Delsarte–Yudin bounds for 60 axes on ℝP⁹ with the Yukawa repulsion exp(−2.5r)/r

N = 60 undirected axes in ℝ¹⁰ act as classical particles. Two at an angle θ have the distance r = sin θ. The energy E sums exp(−2.5r)/r over all 1770 pairs, and E₀ is its minimum.

Bounds are rounded outwards (lower ones down, upper ones up). Gaps come from the printed bounds.

Write exp(−2.5r)/r as f(t), with t = cos²θ. The zonal polynomials of ℝP⁹ are P₁ = (10t − 1)/9, P₂ = (56t² − 24t + 1)/33, P₃ = (1344t³ − 1120t² + 210t − 5)/429, P₄ = (8448t⁴ − 10752t³ + 4032t² − 448t + 7)/1287, … By the addition theorem, each structure factor S_k = 1 + (1/30) Σ_pairs P_k(t) is a sum of squares. For h = Σ c_k P_k,
E = 1800 c₀ − 30 h(1) + Σ_pairs (f − h) + 30 Σ_(k≥1) c_k S_k,
so E₀ ≥ 1800 c₀ − 30 h(1) if h ≤ f and c₁, c₂, … ≥ 0.

Where should h touch f? The uniform moments are ⟨t^j⟩ = 1/10, 1/40, 1/112, … If S₁ to S_m vanished, a particle's 59 partners would have Σ t^j = 60⟨t^j⟩ − 1 = 5, 1/2, −13/28, … up to j = m. Rule m, the Gauss or Radau quadrature for these sums, puts w partners at each root t of a polynomial. As f's derivatives are nonnegative, its Hermite interpolant there is an h ≤ f. Each has c_k ≥ 0, and proves E₀ ≥ 30 Σ w f. The last column is the rule's own 1 + Σ w P_(m+1)(t), which no real configuration can make negative. All entries are calculated from the unrounded t and w.
m | polynomial | t (w) | f(t) | lower bound | S_(m+1)
1 | 59t − 5 | 0.085 (59) | 0.09561 | 169.235 | −0.13
2 | t(10t − 1) | 0 (9), 1/10 (50) | 0.08208, 0.09837 | 169.716 | 1.6
At m = 3, 14t² + 93t − 8 has a root outside (0, 1). Rule 2 has S₄ = 0.76, S₅ = 1.0, S₆ = 1.0, S₇ = 0.94, S₈ = 1.0, and nothing negative up to k = 14, so by duality those degrees add nothing.

For an explicit h of degree 2, round the nodes to 0, 0.1, 0.1 (doubled where h is tangent). Calculated unrounded and shown to 6 decimals, f's divided differences are
order 0: 0.082085, 0.098369, 0.098369
order 1: 0.162842, 0.184262
order 2: 0.214207
h = 0.082085 + 0.162842t + 0.214207t(t − 0.1)
= 0.082085 + 0.141421t + 0.214207t²
= 0.101582 + 0.209902 P₁ + 0.126229 P₂.
Here f − h = t(t − 0.1)² f⁽³⁾(ξ)/6 ≥ 0, h(1) = 0.437713 and E₀ ≥ 169.71.

The best of 1000 numerical descents has, numerically, 5 kinds of site (18 + 12 + 12 + 12 + 6), with t from 0 to 0.187. Its verified energy gives 169.716 ≤ E₀ ≤ 169.957. Random positions average 183.90, so the correlation energy (the amount that the upper bound saves) is 13.94. Relative to the correlation energy, the gap is 5.2% at degree 1 and 1.7% at 2.

Of the remaining gap of 0.241, Σ (f − h) supplies 15.1% (all shares are uncertified, and from unrounded values). Here the trial's pairs are assigned to the relaxed optimum's nearest shell in t:
r | partners, relaxed | partners, trial | share of gap
0.949 | 50.0 | 47.9 | 13.1%
1.000 | 9.00 | 11.1 | 2.0%
The S_k supply 84.9%. Forbidding P_k at degree 2 adds the last column to the relative gap. A 0 means zero within the solvers' tolerance.
k | c_k | relaxed S_k | trial S_k | share of gap | loss
1 | 0.210 | 0 | 0.00038 | 1.0% | 175%
2 | 0.126 | 0 | 0.053 | 83.9% | 3.5%

No slack term can exceed the gap, so a ground state has every r ≥ 0.5 (by interval bounds on the last f − h; the trial's least is 0.901) and S₁ ≤ 0.241/(30c₁) ≤ 0.039.